Quantum energy of a crystal with the diatomic honeycomb structure at T = 1/2

An infinite planar crystal has lattice vectors (1, 1) and (−1, 2) along two unit axes at 60°, with A of mass 1 at (0, 0) and B of mass 2 at (1, 0). Each pair along a unit vector n has energy ½κ(n·(u − u′))² in its in-plane displacements, with κ = 3 at distance 1 and κ = 2 at distance √3. With ħ and Boltzmann's constant 1, bound W, the excess of the quantum over the classical mean energy per mode.

Bounds are rounded outwards (lower ones down, upper ones up), and the gaps between them come from the printed numbers.

W is the mean of g = T(y coth y − 1), y = √x, over the eigenvalues x = ω² of D, the matrix of force constants with each row divided by the mass of its site. As a sum of 2Tx/(x + ν²) over Matsubara frequencies ν, g(x) has derivatives of alternating sign. Since (a − b)² ≤ 2a² + 2b² for each spring, x is at most twice the highest ω² of one atom with the rest clamped, so x ≤ 21.

Site A has three springs of 3 to mass 2 and six springs of 2 to mass 1, so its own block of D has eigenvalues 21/2, 21/2 and it adds to tr D² 2×(21/2)² + 3×9/2 + 6×4 = 258.
Site B has three springs of 3 to mass 1 and six springs of 2 to mass 2, so its own block of D has eigenvalues 21/4, 21/4 and it adds to tr D² 2×(21/4)² + 3×9/2 + 6×1 = 597/8.

For k = 0, 1, …, the moments mₖ = ⟨xᵏ⟩ begin 1, 63/8, 2661/32, 128493/128, 6707889/512, 368488413/2048. The means of (21 − x)xᵏ begin 105/8, 2631/32, 95031/128, 4085523/512, 194974263/2048.

A Gauss, Radau or Lobatto rule replaces the spectrum by a few weighted nodes with the same moments up to order K, fixing none, one or both ends of x's range as nodes. The others are the roots of a polynomial that is orthogonal under the weight which vanishes at those ends. The rule integrates a Hermite interpolant of g, whose remainder has one sign, so rules with a node at 0 give lower bounds and the others upper bounds.
K = 1: Lobatto gives (5/8) g(0) + (3/8) g(21), so W ≥ 0.671.
   Gauss gives g(63/8), so W ≤ 0.914.
K = 2: Radau gives (451/1774) g(0) + 0.7458 g(887/84), so W ≥ 0.842.
   Radau gives 0.8907 g(877/140) + (451/4126) g(21) ≈ 0.6843 + 0.1959, so W ≤ 0.881.
K = 3: Lobatto gives 0.1914 g(0) + 0.76066 g(9.0299) + 0.04792 g(21) ≈ 0 + 0.76818 + 0.08586, so W ≥ 0.8540.
   Gauss, from the roots of 3608x² − 59562x + 169023, gives 0.5410922 g(3.640657) + 0.4589078 g(12.86766) ≈ 0.268908 + 0.594894, so W ≤ 0.8639.
K = 4: Radau, from the roots of 450728x² − 8964126x + 37201155, gives 0.1099 g(0) + 0.5657 g(5.901) + 0.32435 g(13.987) ≈ 0 + 0.4150 + 0.4450, so W ≥ 0.8600.
   Radau, from the roots of 1358264x² − 19883706x + 47725557, gives 0.454825 g(3.02554) + 0.527330 g(11.6135) + 0.017845 g(21) ≈ 0.19333 + 0.63684 + 0.03197, so W ≤ 0.8622.

Gaps are relative to the last row's midpoint, W ≈ 0.861, and K = 9 is skipped.
K | W ≥ | W ≤ | gap/W
5 | 0.86060 | 0.86116 | 0.065%
6 | 0.86097 | 0.86109 | 0.014%
7 | 0.860998 | 0.861027 | 0.0034%
8 | 0.8610150 | 0.8610216 | 0.00077%
10 | 0.86101727 | 0.86101767 | 4.6×10⁻⁵%
These rules and 18 exact moments took 0.1 s. The Wigner–Kirkwood series begins 21/16 − 887/960 + 4759/4480 − 745321/537600 ≈ 0.06443, with growing terms from the second on. At K = 8, knowing only x ≤ 42 gives W ≤ 0.8610239, and having no ceiling W ≤ 0.8610268, which multiply the gap by 1.3 and 1.8.

Taking diagonal elements on A alone, with moments 1, 21/2, 129, 3387/2, 1485315/64, 42013359/128, …, bounds its kinetic energy per coordinate: 0.79319637 ≤ ⟨p²/2m⟩ ≤ 0.79319653, where classically it is 1/4.